A waveguide of width 4 with two bulges

x | 0 | 3 | 9 | 11 | 17 | 19 | 20
ceiling | 4 | 4 | 5 | 3 | 7 | 4 | 2
floor | 0 | −1 | −2 | −1 | 0 | −2 | −2

Two hard walls run straight between these heights, and level beyond them. Bound the eigenvalues λₙ of −∇² below the continuum.

Bounds are rounded outwards (lower ones down, upper ones up), and all levels with the potential V are rounded down. Gaps and percentages come from the printed numbers.

The continuum's edge is π²/16 = 0.6168503. A cross-section of width w costs at least V = π²/w², so the lowest level of −f″ + Vf is a lower bound. Trial states f(x) times the local transverse ground state instead see W = V + (π²(a² + ab + b²)/3 + (a − b)²/4)/w², where a and b are the floor's and ceiling's slopes. So every level of −f″ + Wf is an upper bound (Born–Huang).

x | w | a, b | Ww²
0 to 3 | 4 to 5 | −1/3, 0 | 28π²/27 + 1/36 = 10.26
3 to 9 | 5 to 7 | −1/6, 1/6 | 109π²/108 + 1/36 = 9.989
9 to 11 | 7 to 4 | 1/2, −1 | 5π²/4 + 9/16 = 12.90
11 to 17 | 4 to 7 | 1/6, 2/3 | 43π²/36 + 1/16 = 11.85
17 to 19 | 7 to 6 | −1, −3/2 | 31π²/12 + 1/16 = 25.56
19 to 20 | 6 to 4 | 0, −2 | 7π²/3 + 1 = 24.03

At the energy edge − κ², the solution that decays on the left starts with f′/f = κ. By Sturm, a level lies lower exactly if f has a node or ends with f′/f < −κ. In unit steps, integrate with each step's least V at κ = 0.57, and with its largest W at κ = 0.47. The integration carries unrounded values.

to x | w there | least V | f′/f | largest W | f′/f
1 | 13/3 | 0.526 | 0.515 | 0.641 | 0.486
2 | 14/3 | 0.453 | 0.449 | 0.547 | 0.430
3 | 5 | 0.395 | 0.382 | 0.471 | 0.355
4 | 16/3 | 0.347 | 0.317 | 0.400 | 0.265
5 | 17/3 | 0.307 | 0.253 | 0.351 | 0.173
6 | 6 | 0.274 | 0.187 | 0.311 | 0.072
7 | 19/3 | 0.246 | 0.118 | 0.277 | −0.047
8 | 20/3 | 0.222 | 0.042 | 0.249 | −0.212
9 | 7 | 0.201 | −0.050 | 0.225 | −0.509
10 | 11/2 | 0.201 | −0.151 | 0.426 | −0.965
11 | 4 | 0.326 | −0.137 | 0.806 | −4.1
12 | 9/2 | 0.487 | 0.053 | 0.741 | node
13 | 5 | 0.395 | 0.145 | 0.585 | –
14 | 11/2 | 0.326 | 0.157 | 0.474 | –
15 | 6 | 0.274 | 0.120 | 0.392 | –
16 | 13/2 | 0.234 | 0.054 | 0.329 | –
17 | 7 | 0.201 | −0.038 | 0.281 | –
18 | 13/2 | 0.201 | −0.136 | 0.605 | –
19 | 6 | 0.234 | −0.227 | 0.710 | –
20 | 4 | 0.274 | −0.318 | 1.502 | –

The first ends above −0.57 with no node, so no level is below 0.2919. The second has a node, so λ₁ ≤ 0.3960. These and finer steps give these levels, where with V only the first is a bound:

step | levels with V | with W
1 | 0.2971, 0.3342, 0.4859, 0.5812 | 0.3861, 0.5188, 0.60796
1/4 | 0.3183, 0.3501, 0.5146, 0.6005 | 0.3626, 0.4858, 0.5818
1/32 | 0.3250, 0.3554, 0.5236, 0.6061 | 0.3563, 0.4771, 0.5740

Cutting off a lead 1.5 widths down with a Robin wall of coefficient κ leaves a tail that costs at least its threshold minus κ². So λₙ is at least the smaller of that and the cut region's n-th level, which finite elements bound by Lehmann–Goerisch. The same functions, with tails that decay at the rate κ, give upper bounds. Binding is the edge minus the upper bound.

n | κ | lower | upper | binding/edge | gap/binding
1 | 0.5171 | 0.349393 | 0.349395 | 43.4% | 0.00075%
2 | 0.4259 | 0.435405 | 0.435408 | 29.4% | 0.0017%
3 | 0.2419 | 0.558307 | 0.558310 | 9.49% | 0.0051%

Neumann cuts at x = 0 and 20 leave level 4 at or above 0.6889, so exactly three levels lie below the edge. Of the binding energies of the first three, in steps of 1/32, V gives 109%, 144% and 159%, and W gives 97%, 77% and 73%. The stepped V also has one spurious level.